Temple and Lehmann bounds for the exponential-cosine screened Coulomb potential in the d wave

In the continuum in three dimensions, H = −½∇² + V(r) in atomic units, with V(r) = −e^(−0.005r) cos(0.005r)/r. Bound the lowest level E with ℓ = 2, using N-term polynomials in r times r³ e^(−0.35r) or in r² times r³ e^(−0.015r²) as reduced radial functions. Errors are relative to the binding energy.

Bounds are rounded outwards (lower ones down, upper ones up). Errors and the gap come from the printed numbers.

Temple's bound, E ≥ ⟨H⟩ − σ²/(ρ − ⟨H⟩) with σ² = ⟨H²⟩ − ⟨H⟩², follows from (H − E)(H − ρ) ≥ 0. It needs a ρ above ⟨H⟩ and no higher than the rest of this sector's spectrum. Interval arithmetic shows V ≥ −1/r. That Coulomb potential, a constant plus ½[−b/r] with b = 2, adds ½[−b²/(2n + 6)²] to that constant for n nodes. It therefore has its second level at ½[−(2/8)²] ≈ −0.03125, so take ρ = −0.03125. For reference, node counting gives −0.0505606317 < E < −0.0505606316. The tables give the N-term Ritz upper bound, that state's variance and Temple bound, and Lehmann's lower bound. Brackets give errors from the middle of the node count's interval.

For u = r³ e^(−0.35r), Hu/u = 1.05/r − 0.06125 − cos(0.005r)e^(−0.005r)/r. ⟨1/r⟩ = 7/60 ≈ 0.11666667 and ⟨cos(0.005r)e^(−0.005r)/r⟩ ≈ 0.11167128, so ⟨H⟩ ≈ −0.05042128. The square is 1.1025/r² − 0.128625/r + 0.0037515625 − 2.1 cos(0.005r)e^(−0.005r)/r² + 0.1225 cos(0.005r)e^(−0.005r)/r + cos²(0.005r)e^(−0.01r)/r², so ⟨H²⟩ ≈ 0.0180075000 − 0.0150062500 + 0.0037515625 − 0.0330758503 + 0.0136797315 + 0.0151924304 ≈ 0.002549124 and σ² ≈ 6.819×10⁻⁶. Temple subtracts (6.819×10⁻⁶)/0.01917 ≈ 0.0003557.
With u normalized and ru added, the matrices of 1, H and H² are S ≈ [[1, 10], [10, 114.286]], H ≈ [[−0.0504213, −0.512559], [−0.512559, −5.42941]] and G ≈ [[0.00254912, 0.0259047], [0.0259047, 0.276182]]. From the unrounded entries, Ritz's equation is λ² + 0.0658463809λ + 0.000772877166 ≈ 0. Lehmann's bound, the best Temple bound in the span, is the root below ρ of det(G − ρH − λ(H − ρS)), here λ² + 0.0239378496λ − 0.00134611677 ≈ 0.
N | Ritz | its σ² | its Temple bound | Lehmann
1 | −0.05042 (0.28%) | 6.82×10⁻⁶ | −0.05078 (0.43%) | −0.05078 (0.43%)
2 | −0.05056006 (0.0011%) | 5.25×10⁻⁸ | −0.0505628 (0.0043%) | −0.05056131 (0.0013%)
3 | −0.0505606300 (3.3×10⁻⁶%) | 2.19×10⁻¹⁰ | −0.0505606414 (0.000019%) | −0.0505606349 (6.4×10⁻⁶%)
At N = 3, the Ritz state's innermost 1% of probability carries 58% of σ², and its outermost 1% carries 12%.

For u = r³ e^(−0.015r²), Hu/u = 0.105 − 0.00045r² − cos(0.005r)e^(−0.005r)/r. ⟨r²⟩ = 350/3 ≈ 116.6667 and ⟨cos(0.005r)e^(−0.005r)/r⟩ ≈ 0.09923992, so ⟨H⟩ ≈ −0.0467399. The square is 0.011025 − 0.0000945r² + 0.0000002025r⁴ − 0.21 cos(0.005r)e^(−0.005r)/r + 0.0009r cos(0.005r)e^(−0.005r) + cos²(0.005r)e^(−0.01r)/r², so ⟨H²⟩ ≈ 0.0110250 − 0.0110250 + 0.0035438 − 0.0208404 + 0.0088568 + 0.0109834 ≈ 0.0025436 and σ² ≈ 0.0003590. Temple subtracts 0.0003590/0.01549 ≈ 0.02318.
Adding r²u gives S ≈ [[1, 116.667], [116.667, 17500]], H ≈ [[−0.0467399, −5.46589], [−5.46589, −675.348]] and G ≈ [[0.00254362, 0.285801], [0.285801, 35.7672]]. From the unrounded entries, Ritz's equation is λ² + 0.0560371λ + 0.000434506 ≈ 0. Lehmann's is λ² + 0.0395649λ − 0.00200839 ≈ 0.
N | Ritz | its σ² | its Temple bound | Lehmann
1 | −0.0467 (7.6%) | 0.000359 | −0.0700 (38%) | −0.0700 (38%)
2 | −0.04674 (7.6%) | 0.000357 | −0.0698 (38%) | −0.0688 (36%)
3 | −0.04944 (2.2%) | 0.000214 | −0.0613 (21%) | −0.0578 (14%)
4 | −0.0495 (2.1%) | 0.000212 | −0.0612 (21%) | −0.0578 (14%)
6 | −0.05012 (0.87%) | 0.000146 | −0.0579 (15%) | −0.0551 (9.0%)
8 | −0.05033 (0.46%) | 0.0001064 | −0.0560 (11%) | −0.0539 (6.6%)
At N = 8 (2.1 s), the Ritz state's innermost 1% of probability carries 67% of σ², and its outermost 1% carries 3%.

With ρ = −0.03125, the tables give at best −0.0505606349 ≤ E ≤ −0.0505606300, a gap of 9.7×10⁻⁶%.